Where Temple's bound loses for ¹Σ⁺, ³Σ⁺ and ³Π in NeF¹⁷⁺ at R = 0.4 bohr

Two electrons move in the continuum around fixed nuclei: Ne and F are a distance R apart, where R = 0.4. In atomic units Ĥ = h₁ + h₂ + 1/r₁₂, with h = −∇²/2 − 10/r_Ne − 9/r_F. Energies omit the nuclear repulsion, 90/0.4 = 225. The point group is C∞v, of whose rotations about the z axis only multiples of 45° are used to sort the states. In each of the sectors ¹Σ⁺ (totally symmetric), ³Σ⁺ and ³Π (transforming like x), the levels are E₀ ≤ E₁ ≤ …, with each multiplet counted once. How is a trial function's residual spread over kinetic energy, and what does weighting it gain?

Bounds are rounded outwards (lower ones and ρ down, upper ones up), and gaps and percentages come from the printed numbers. Gaps, w and w·m are rounded up, and shares of ‖r‖² down.

Certified lower bounds on the levels of h include −74.752 (1σ), −62.098 (2σ), −32.300 (1π), −26.652 (3σ), −25.290 (4σ) and −20.829 (2π). Their sums bound the levels of Ĥ, as the repulsion is positive. Bazley's projection, 1/r₁₂ ≥ (Q r₁₂ Q)⁻¹ with Q spanned by the pairs of 36 orbitals, restores part of it:

sector | some low configurations without repulsion | Bazley's E₀ ≥ | Bazley's E₁ ≥
¹Σ⁺ | (1σ)² −149.504, 1σ 2σ −136.850, (2σ)² −124.196 | −145.003 | −132.294
³Σ⁺ | 1σ 2σ −136.850, 1σ 3σ −101.404, 1σ 4σ −100.042 | −134.318 | −99.417
³Π | 1σ 1π −107.052, 1σ 2π −95.581, 2σ 1π −94.398 | −104.581 | −93.680

For a normalized ψ of K symmetrized correlated Gaussians, λ = ⟨Ĥ⟩ is an upper bound and r = (Ĥ − λ)ψ is the residual. If λ < ρ ≤ E₁, then (Ĥ − E₀)(Ĥ − ρ) ≥ 0, which gives Temple's E₀ ≥ λ − ‖r‖²/(ρ − λ). Even with half its kinetic energy, h is certified to stay above −131. So with T the electrons' kinetic energy and any s > 0, Ĥ + c ≥ (T + s)/2 for c = 262 + s/2. Dividing the product by Ĥ + c discounts the residual's short wavelengths, and gives the weighted bound E₀ ≥ λ − μ(ρ + c)/(ρ − λ) for a certified μ ≥ 2⟨r|(T + s)⁻¹|r⟩. Both norms are rounded up far enough to cover the rounding of λ.

Both norms come from m(t) = ⟨r|exp(−tT)|r⟩, in which kinetic energies above about 1/t are damped: ‖r‖² = m(0), and μ must be at least 2∫exp(−st)m(t)dt over t > 0. That integrand is convex, so trapezoids overestimate it, and any μ ≥ Σ w·m will do. The weight w is exp(−st) times the lengths of the intervals beside t, with 2/s for the unbounded one. Each sector's first table has m for several bases, and that sum for the largest, all rounded up. Its second compares some smaller bases' gaps with their error, estimated by the height δ of their λ above the best one.

¹Σ⁺ has ρ = −132.3, s = 50 and c = 287:

t | m, K = 16 | m, K = 64 | m, K = 256 | w | w·m
0 | 1760 | 297 | 45.7 | 5.00×10⁻⁸ | 2.29×10⁻⁶
5×10⁻⁸ | not computed | not computed | 2.93 | 2.00×10⁻⁷ | 5.86×10⁻⁷
2×10⁻⁷ | not computed | not computed | 0.867 | 9.50×10⁻⁷ | 8.24×10⁻⁷
1×10⁻⁶ | not computed | 57.7 | 0.287 | 4.80×10⁻⁶ | 1.38×10⁻⁶
5×10⁻⁶ | not computed | 16.4 | 0.111 | 1.90×10⁻⁵ | 2.11×10⁻⁶
2×10⁻⁵ | 555 | 5.53 | 0.0503 | 9.50×10⁻⁵ | 4.78×10⁻⁶
0.0001 | 187 | 1.72 | 0.0174 | 0.000478 | 8.32×10⁻⁶
0.0005 | 40.4 | 0.406 | 0.00408 | 0.00186 | 7.59×10⁻⁶
0.002 | 9.20 | 0.0879 | 0.000696 | 0.00860 | 5.99×10⁻⁶
0.01 | 1.42 | 0.0101 | 4.70×10⁻⁵ | 0.0292 | 1.38×10⁻⁶

The sum is at most 3.53×10⁻⁵. With μ = 3.53×10⁻⁵ and λ = −144.611217 the gap is 3.53×10⁻⁵·154.7/12.311217 ≤ 0.000444, against Temple's 45.7/12.311217 ≤ 3.72. So E₀ ∈ [−144.611661, −144.611217].

K | λ | δ | ‖r‖² | μ | Temple gap/δ | weighted gap/δ
4 | −141.442 | 3.17 | 4600 | 5.85 | 159 | 31
8 | −143.813 | 0.798 | 2980 | 1.74 | 324 | 29
16 | −144.459 | 0.152 | 1760 | 0.375 | 952 | 31
32 | −144.593 | 0.0182 | 736 | 0.0464 | 3290 | 32
64 | −144.6097 | 0.00152 | 297 | 0.00404 | 15873 | 33

³Σ⁺ has ρ = −99.42, s = 50 and c = 287:

t | m, K = 16 | m, K = 64 | m, K = 256 | w | w·m
0 | 1400 | 246 | 40.9 | 5.00×10⁻⁸ | 2.05×10⁻⁶
5×10⁻⁸ | not computed | not computed | 1.49 | 2.00×10⁻⁷ | 2.98×10⁻⁷
2×10⁻⁷ | not computed | not computed | 0.366 | 9.50×10⁻⁷ | 3.48×10⁻⁷
1×10⁻⁶ | not computed | 24.7 | 0.130 | 4.80×10⁻⁶ | 6.24×10⁻⁷
5×10⁻⁶ | 583 | 6.78 | 0.0542 | 1.90×10⁻⁵ | 1.03×10⁻⁶
2×10⁻⁵ | 232 | 2.45 | 0.0255 | 9.50×10⁻⁵ | 2.43×10⁻⁶
0.0001 | 56.8 | 0.693 | 0.00909 | 0.000478 | 4.35×10⁻⁶
0.0005 | 17.0 | 0.184 | 0.00238 | 0.00186 | 4.43×10⁻⁶
0.002 | 4.98 | 0.0517 | 0.000466 | 0.00860 | 4.01×10⁻⁶
0.01 | 0.614 | 0.00612 | 2.89×10⁻⁵ | 0.0292 | 8.44×10⁻⁷

The sum is at most 2.05×10⁻⁵. With μ = 2.05×10⁻⁵ and λ = −134.249177 the gap is 2.05×10⁻⁵·187.58/34.829177 ≤ 0.000111, against Temple's 40.9/34.829177 ≤ 1.18. So E₀ ∈ [−134.249288, −134.249177].

K | λ | δ | ‖r‖² | μ | Temple gap/δ | weighted gap/δ
1 | −120.967 | 13.3 | 5200 | 21.1 | 18 | 14
2 | −126.994 | 7.26 | 5050 | 11.8 | 25 | 11
4 | −132.505 | 1.74 | 4010 | 3.43 | 70 | 11
8 | −133.849 | 0.400 | 2230 | 0.720 | 162 | 9.8
16 | −134.173 | 0.0762 | 1400 | 0.160 | 529 | 11

³Π has ρ = −93.68, s = 50 and c = 287 (its Gaussians also reach ³Φ, which Bazley's bound puts above −84.523):

t | m, K = 16 | m, K = 64 | m, K = 256 | w | w·m
0 | 872 | 174 | 44.8 | 2.00×10⁻⁷ | 8.96×10⁻⁶
2×10⁻⁷ | not computed | not computed | 3.05 | 1.00×10⁻⁶ | 3.05×10⁻⁶
1×10⁻⁶ | not computed | 41.6 | 1.19 | 4.80×10⁻⁶ | 5.72×10⁻⁶
5×10⁻⁶ | not computed | 16.3 | 0.474 | 1.90×10⁻⁵ | 9.01×10⁻⁶
2×10⁻⁵ | 227 | 6.76 | 0.204 | 9.50×10⁻⁵ | 1.94×10⁻⁵
0.0001 | 68.9 | 2.01 | 0.0686 | 0.000478 | 3.28×10⁻⁵
0.0005 | 24.6 | 0.470 | 0.0218 | 0.00186 | 4.06×10⁻⁵
0.002 | 7.31 | 0.120 | 0.00651 | 0.00860 | 5.60×10⁻⁵
0.01 | 1.14 | 0.0171 | 0.000946 | 0.0292 | 2.77×10⁻⁵

The sum is at most 0.000204. With μ = 0.000204 and λ = −104.50539 the gap is 0.000204·193.32/10.82539 ≤ 0.00365, against Temple's 44.8/10.82539 ≤ 4.14. So E₀ ∈ [−104.50904, −104.50539].

K | λ | δ | ‖r‖² | μ | Temple gap/δ | weighted gap/δ
2 | −100.546 | 3.96 | 2740 | 4.51 | 101 | 32
4 | −102.896 | 1.61 | 1980 | 2.30 | 133 | 30
8 | −104.051 | 0.454 | 1320 | 0.768 | 280 | 32
16 | −104.399 | 0.106 | 872 | 0.215 | 767 | 37
32 | −104.491 | 0.0144 | 429 | 0.0319 | 2756 | 40

At most 2.72 m(t) of ‖r‖² can lie at kinetic energies T < 1/t, so the rest lies higher. That share is shown for the largest basis, using a lower bound on its ‖r‖². The table also gives the factors by which the error and the two norms fall as K grows, and the enclosure's width relative to the ionization energy (the ion's ground energy, from a separate trial function, less this level's upper bound: −74.738 + 144.611 = 69.873 for ¹Σ⁺, −74.738 + 134.249 = 59.511 for ³Σ⁺, −74.738 + 104.505 = 29.767 for ³Π).

sector | share of ‖r‖² | K | δ falls by | μ by | ‖r‖² by | width | seconds for the largest basis
¹Σ⁺ | 1 − 2.72·2.93/45.5 ≥ 82% at T > 20000000 | 16 → 64 | 100 | 93 | 5.9 | 0.00064% | 44
³Σ⁺ | 1 − 2.72·1.49/40.8 ≥ 90% at T > 20000000 | 4 → 16 | 23 | 21 | 2.9 | 0.00019% | 44
³Π | 1 − 2.72·3.05/44.6 ≥ 81% at T > 5000000 | 8 → 32 | 32 | 24 | 3.1 | 0.012% | 62